Coupled CH₃ tops in 3-methyl-1-butene

In 3-methyl-1-butene (SMILES C=CC(C)C), with the dihedral H–C–C–C near 0°, top 1 is a CH₃ on C and top 2 a CH₃ on C. Let φᵢ be top i's angle from the potential's minimum, right-handed about the bond that points out to it. With pᵢ = −i∂/∂φᵢ, yᵢ = 1 − cos 3φᵢ and sᵢ = sin 3φᵢ, the model on the torus is, in cm⁻¹,

H = 5.43p₁² + 5.43p₂² − 0.02p₁p₂ + 619y₁ + 619y₂ + 64y₁y₂ − 79s₁s₂.

The potential was fitted to MP2/def2-TZVP energies of relaxed structures (rms error 10 cm⁻¹), and the kinetic terms come from the moments of inertia; the rounded numbers define H. Each pᵢ is conserved modulo 3. Let E(σ₁,σ₂) be the lowest level with pᵢ ≡ σᵢ, and bound E(0,0), E(1,0), E(1,1) and E(1,−1) well enough to order them. All claims are about this model, not about experiment.

Bounds, including derived ones and the separated tops' levels, are rounded outwards (lower ones down, upper ones up), unless marked ≈. The percentage comes from the printed numbers.

First separate the tops, using −0.02p₁p₂ ≥ −0.01(p₁² + p₂²), 64y₁y₂ ≥ 0 and −79s₁s₂ ≥ −39.5(s₁² + s₂²). Then H ≥ h₁ + h₂, with h₁ = 5.42p₁² + 619y₁ − 39.5s₁² and h₂ the same for top 2. Plane waves with a bounded tail give their two lowest levels from below: h₁ has 112.865 and 334.33 for σ = 0, and 112.865 and 334.33 for σ = ±1. The sum of the two tops' lowest levels bounds a sector's lowest level. The smaller sum with one top excited, β, bounds its next level.

In every sector the separable bound is 225.73, and β = 447.195.

Against the upper bound E(0,0) ≤ 239.957449 found below, this is 14.2 too low (5.9% of E(0,0), in 300 ms), whereas the product state closest to the last Ritz vector below gives E(0,0) ≤ 240.33, 0.37 higher. Switching on one coupling at a time (uncertified), −0.02p₁p₂ moves the level by −9.9×10⁻⁵ and leaves a slack of 0.22; 64y₁y₂ moves the level by 0.63 and leaves a slack of 0.63; −79s₁s₂ moves the level by −0.39 and leaves a slack of 13.

In waves with pᵢ = σᵢ + 3kᵢ, the diagonal is the kinetic energy plus 1302, and the elements for a step in (p₁, p₂) are −341.5 for ±(3, 0), −341.5 for ±(0, 3), 35.75 for ±(3, 3) and −3.75 for ±(3, −3). Keep |kᵢ| ≤ M. The Ritz vector's mean and variance, evaluated exactly, go into Temple's inequality with β. In the table it first beats the separable bound at M = 3, where it is 242.51 − 2856.9/(447.195 − 242.51) ≈ 228.6 for E(0,0). Differences between sectors are taken before the levels' bounds are rounded.

M | E(0,0) | E(1,0) − E(0,0) | E(1,1) − E(1,−1) | time
1 | [−2608, 416] | [−3508, 3028] | [−4182, 4188] | 7 ms
2 | [154, 268] | [−116, 116] | [−124, 124] | 10 ms
3 | [228, 243] | [−16, 15] | [−18, 18] | 20 ms
4 | [239.10, 240.09] | [−1.2, 1.1] | [−1.5, 1.5] | 40 ms
5 | [239.925, 239.961] | [−0.048, 0.037] | [−0.07, 0.07] | 70 ms
6 | [239.95679, 239.95750] | [−0.0011, 0.0008] | [−0.0015, 0.0015] | 100 ms
7 | [239.957440, 239.957450] | [−1.0×10⁻⁵, 1.4×10⁻⁵] | [−2.1×10⁻⁵, 2.1×10⁻⁵] | 100 ms
8 | [239.957448, 239.957449] | [4.10×10⁻⁶, 4.29×10⁻⁶] | [−1.8×10⁻⁷, 1.8×10⁻⁷] | 200 ms
9 | [239.957448, 239.957449] | [4.2221×10⁻⁶, 4.2231×10⁻⁶] | [−10×10⁻¹⁰, 10×10⁻¹⁰] | 200 ms
10 | [239.957448, 239.957449] | [4.2227×10⁻⁶, 4.2228×10⁻⁶] | [−3.8×10⁻¹², 3.8×10⁻¹²] | 300 ms
11 | [239.957448, 239.957449] | [4.2227×10⁻⁶, 4.2228×10⁻⁶] | [−5.4×10⁻¹⁴, −3.3×10⁻¹⁴] | 400 ms
12 | [239.957448, 239.957449] | [4.2227×10⁻⁶, 4.2228×10⁻⁶] | [−4.3180×10⁻¹⁴, −4.3141×10⁻¹⁴] | 500 ms
13 | [239.957448, 239.957449] | [4.2227×10⁻⁶, 4.2228×10⁻⁶] | [−4.3161×10⁻¹⁴, −4.3160×10⁻¹⁴] | 600 ms

The sign of E(1,0) − E(0,0) is fixed at M = 8 and the sign of E(1,1) − E(1,−1) is fixed at M = 11. The last row's bounds also put E(1,1) − E(1,0) in [4.2227×10⁻⁶, 4.2228×10⁻⁶], so the order in 3-methyl-1-butene is E(0,0) < E(1,0) < E(1,1) < E(1,−1). The splitting E(1,0) − E(0,0) is 126.59 to 126.60 kHz. For independent tops the splittings would add; here the mean of E(1,±1) departs from that by an amount in [1.63×10⁻¹³, 1.64×10⁻¹³]. Alone, and uncertified, −0.02p₁p₂ would make E(1,1) − E(1,−1) equal to −1.0×10⁻¹⁴, and −79s₁s₂ to 2.9×10⁻¹⁵.

Gaps and ratios use the printed bounds unless stated. Intermediate decimals and uncertified values are each rounded from full precision. The conclusions use the row M = 13.